Weighted clusters for the spin-1/2 XXZ model in a field on a planar tiling (3³.4; 3.4.9.4; 3.9.4.9), J = (1, 1, 1, 1), Δ = 2, h = 0.8

Spins 1/2 sit on an infinite planar tiling with the polygons (3³.4; 3.4.9.4; 3.9.4.9) around its vertices. Its 2D cell has nine sites (A1 to A3, B1 to B3, C1 to C3), and A2(0,−1) is A2 shifted by (0,−1) cells. Each cell's 18 bonds form four symmetry classes:
class 1, J₁ = 1: A1–B1, A1–B2, A2–B1, A2–B3, A3–B2, A3–B3 (making hexagons)
class 2, J₂ = 1: B1–C1, B1–C2, B2–C1, B2–C3, B3–C2, B3–C3 (making hexagons)
class 3, J₃ = 1: A1–A2(0,−1), A1–A3(1,−1), A2–A3(1,0) (making triangles)
class 4, J₄ = 1: C1–C2, C1–C3, C2–C3 (making triangles)
H = Σ J (SˣᵢSˣⱼ + SʸᵢSʸⱼ + Δ SᶻᵢSᶻⱼ) − h Σ Sᶻᵢ counts each bond once, with Δ = 2, h = 0.8 and ħ = 1. Bound the ground-state energy per site, e.

Bounds are rounded outwards (lower ones down, upper ones up). Unless stated otherwise, gaps and percentages come from the printed numbers.

Let t₁, t₂, t₃, t₄ be the means of ⟨SˣSˣ + SʸSʸ⟩ over each class, z₁, z₂, z₃, z₄ those of ⟨SᶻSᶻ⟩ over each class and m(A), m(B), m(C) those of ⟨Sᶻ⟩ over each letter's sites. Then e = (2/3)t₁ + (2/3)t₂ + (1/3)t₃ + (1/3)t₄ + (4/3)z₁ + (4/3)z₂ + (2/3)z₃ + (2/3)z₄ − (4/15)m(A) − (4/15)m(B) − (4/15)m(C). Let each bond take the field 0.2 |J| from an A site, 0.2 |J| from a B site and 0.2 |J| from a C site. One bond splits by its total Sᶻ, with levels −1, 0, 0.3, 0.7. Term by term, e ≥ −2 × 1 = −2.0000.

Any state bounds e from above. These repeat a unit along the given cell vectors, perhaps with commuting or disjoint gates on top, so that interval arithmetic can evaluate them on the infinite lattice.
optimized unit | repeated by | e ≤
27 unentangled spins | (2,−1) (1,−2) | −0.6296
27 spins with 54 commuting gates exp(−iθSᶻSᶻ), one a bond, in local axes | (2,−1) (1,−2) | −0.7389
one 16-site and one 11-site cluster | (2,−1) (1,−2) | −0.7371
one 16-site and one 11-site cluster joined by three 4-site and one 3-site gate | (2,−1) (1,−2) | −0.7515

For Anderson's cluster bound, spread one cell's total couplings, 6 for t₁, 6 for t₂, 3 for t₃, 3 for t₄, 12 for z₁, 12 for z₂, 6 for z₃, 6 for z₄, −2.4 for m(A), −2.4 for m(B) and −2.4 for m(C), over the matching terms in a cluster, to make an operator W. Averaged over its symmetry copies, ⟨W⟩ = 9e in the ground state, so e ≥ λ/9 for its lowest eigenvalue λ. The weights can be tuned, and other terms added with weights that cancel over equivalent places, since neither changes that average. These are five of 38 clusters tried with tuned weights, each the best trade-off of bound and simplicity in its size range, except IV, picked as a weaker contrast:
I, a class-1 bond with five of its six neighbours: A1, B1, C1, B2, C2, A3(1,−1), A2(0,−1)
II, a class-1 bond with its six neighbours and one further site: A1, B1, C1, B2, C2, A3(1,−1), A2(0,−1), C3, A2
III, B1 with its four neighbours and seven further sites: B1, C1, C2, C3, A1, A2, B2, B3, A3(1,0), A3(1,−1), A1(0,1), A2(0,−1)
IV, A1 with its four neighbours and seven further sites: A1, B1, B2, C1, A2(0,−1), A3(1,−1), C2, C3, A2, A3, B1(0,−1), B2(1,−1)
V, B1 with its four neighbours and nine further sites: B1, C1, C2, C3, A1, A2, B2, B3, A3(1,0), A3(1,−1), A1(0,1), A2(0,−1), B2(1,0), B3(1,−1)

The table has certified lower bounds on e, with the number of free weights in brackets. The gap is from a row's best bound to the best trial state's energy, relative to that energy's magnitude, 0.7515.
cluster | sites | bonds by class | equal weights | tuned weights | added pair terms | added three-site terms | gap | seconds
I | 7 | 2+3+3+1 | −1.0339 | −0.8745 (14) | −0.8726 (20) | −0.8707 (58) | 16% | 0.7
II | 9 | 3+4+3+3 | −0.8726 | −0.7821 (24) | −0.7762 (44) | −0.7701 (191) | 2.5% | 14
III | 12 | 4+6+6+3 | −0.8428 | −0.7686 (16) | −0.7644 (34) | not run | 1.7% | 5
IV | 12 | 6+4+3+3 | −0.9290 | −0.7710 (14) | −0.7663 (26) | −0.7615 (96) | 1.3% | 26
V | 14 | 6+6+6+3 | −0.8753 | −0.7681 (19) | −0.7631 (45) | not run | 1.5% | 34
On IV, tuned weights close 89% of the gap from −0.9290, added pair terms 2.6% and added three-site terms 2.7%.

Number the sites of I from 1 to 7. Each row's terms share its weight evenly.
for | terms | equal weight | mean in a ground state of that W | tuned weight
t₁ | 1–2 | 3 | −0.232 | 2.683
t₁ | 1–4 | 3 | −0.192 | 3.317
t₂ | 2–3 | 2 | −0.084 | 2.539
t₂ | 2–5 | 2 | 0.043 | 2.875
t₂ | 3–4 | 2 | −0.111 | 0.586
t₃ | 1–6 | 1 | −0.062 | 1.386
t₃ | 1–7 | 1 | −0.062 | 1.386
t₃ | 6–7 | 1 | 0.004 | 0.228
t₄ | 3–5 | 3 | −0.386 | 3
z₁ | 1–2 | 6 | −0.223 | 8.27
z₁ | 1–4 | 6 | −0.212 | 3.73
z₂ | 2–3 | 4 | −0.131 | 5.965
z₂ | 2–5 | 4 | 0.128 | 5.747
z₂ | 3–4 | 4 | −0.143 | 0.288
z₃ | 1–6 | 2 | −0.194 | 2.313
z₃ | 1–7 | 2 | −0.194 | 2.314
z₃ | 6–7 | 2 | 0.246 | 1.373
z₄ | 3–5 | 6 | −0.236 | 6
m(A) | 1 | −0.8 | −0.384 | −2.405
m(A) | 6 | −0.8 | 0.496 | 0.003
m(A) | 7 | −0.8 | 0.496 | 0.002
m(B) | 2 | −1.2 | 0.426 | −1.815
m(B) | 4 | −1.2 | 0.438 | −0.585
m(C) | 3 | −1.2 | −0.280 | −1.308
m(C) | 5 | −1.2 | 0.308 | −1.092
Equal weights let z₂ be −0.143 on 3–4 but 0.128 on the equivalent 2–5. Tuning gives these two terms the weights 0.29 and 5.7, and both means become −0.048 in a mixture of the tuned W's lowest states. For total Sᶻ = −3/2, −1/2, 1/2, 3/2, 5/2, W's lowest levels are −7.5732, −7.8706, −7.8708, −7.8701, −3.9906, and no other sector goes below the least of them. With these rounded weights, interval Cholesky factorization proves W ≥ −7.8708, so e ≥ −0.8746. The table's −0.8745 comes from a separate certificate, with the weights tuned to seven decimals.

That optimum still tells apart operators that the lattice makes equivalent. Added terms equalize the sets (a) and (b) in turn, each the best of up to four tried, using two of the six further free weights.
set | added terms | mean just before its turn | weight
(a) | Sᶻ₂Sᶻ₆ | 0.063 | −1.798
(a) | Sᶻ₄Sᶻ₇ | 0.069 | 1.798
(b) | Sᶻ₂Sᶻ₇ | 0.061 | −1.798
(b) | Sᶻ₄Sᶻ₆ | 0.071 | 1.798
The 25 earlier weights are now 4.352, 1.648, 2.746, 2.935, 0.319, 1.386, 1.386, 0.228, 3, 3.975, 8.025, 6.024, 5.635, 0.341, 2.318, 2.319, 1.363, 6, −2.445, 0.023, 0.022, −1.421, −0.979, −1.34, −1.06. With this rounding, W ≥ −7.8587, so e ≥ −0.8732, a gain of 0.0014. With unrounded weights, the two steps bring 21% and 79% of the gain. The table's −0.8726 comes from a separate certificate, with all 20 free weights tuned to seven decimals.

The best lower bound is the table's entry for IV with added three-site terms, whose certificate isn't printed. So −0.7615 ≤ e ≤ −0.7515, which is 0.1219 to 0.1319 below the unentangled state's −0.6296. Diagonalizing 9 sites with periods (1,0) (0,1) gives an uncertified −0.6385, which the upper bound rules out for the infinite lattice.
uncertified mean | optimum of cluster IV | best trial state | difference × coefficient in e
t₁ | −0.1391 | −0.1174 | 0.0145
t₂ | −0.1484 | −0.1407 | 0.0051
t₃ | −0.0914 | −0.0682 | 0.0077
t₄ | −0.0500 | −0.0375 | 0.0042
z₁ | −0.1883 | −0.2012 | −0.0172
z₂ | −0.1482 | −0.1597 | −0.0153
z₃ | −0.0762 | −0.0753 | 0.0006
z₄ | 0.0699 | 0.0917 | 0.0145
m(A) | 0.1432 | 0.1497 | −0.0017
m(B) | −0.0980 | −0.1096 | 0.0031
m(C) | 0.2163 | 0.2377 | −0.0057
The last column adds up to 0.0098, which differs from cluster IV's gap of 0.0100 owing to rounding.

Retuning cluster III, without added terms, at other values of h gives these bounds, beside some of its uncertified means:
h | e ≥ | m(A) | m(B) | m(C)
0.2 | −0.7379 | 0.03 | −0.03 | 0.01
0.4 | −0.7409 | 0.05 | −0.04 | 0.05
0.6 | −0.7505 | 0.14 | −0.10 | 0.21
1 | −0.7875 | 0.15 | −0.10 | 0.23
1.2 | −0.8067 | 0.15 | −0.10 | 0.23
1.6 | −0.8457 | 0.15 | −0.09 | 0.23
Used as a trial state at another h, the original ground state has energy e + (−(1/3)m(A) − (1/3)m(B) − (1/3)m(C))(h − 0.8), which can't be below that row's bound. Since e ≤ −0.7515, h = 1.6 gives (1/3)m(A) + (1/3)m(B) + (1/3)m(C) ≤ (−0.8457 + 0.7515)/(−0.8) ≤ 0.118 and h = 0.4 gives (1/3)m(A) + (1/3)m(B) + (1/3)m(C) ≥ (−0.7409 + 0.7515)/0.4 ≥ 0.026.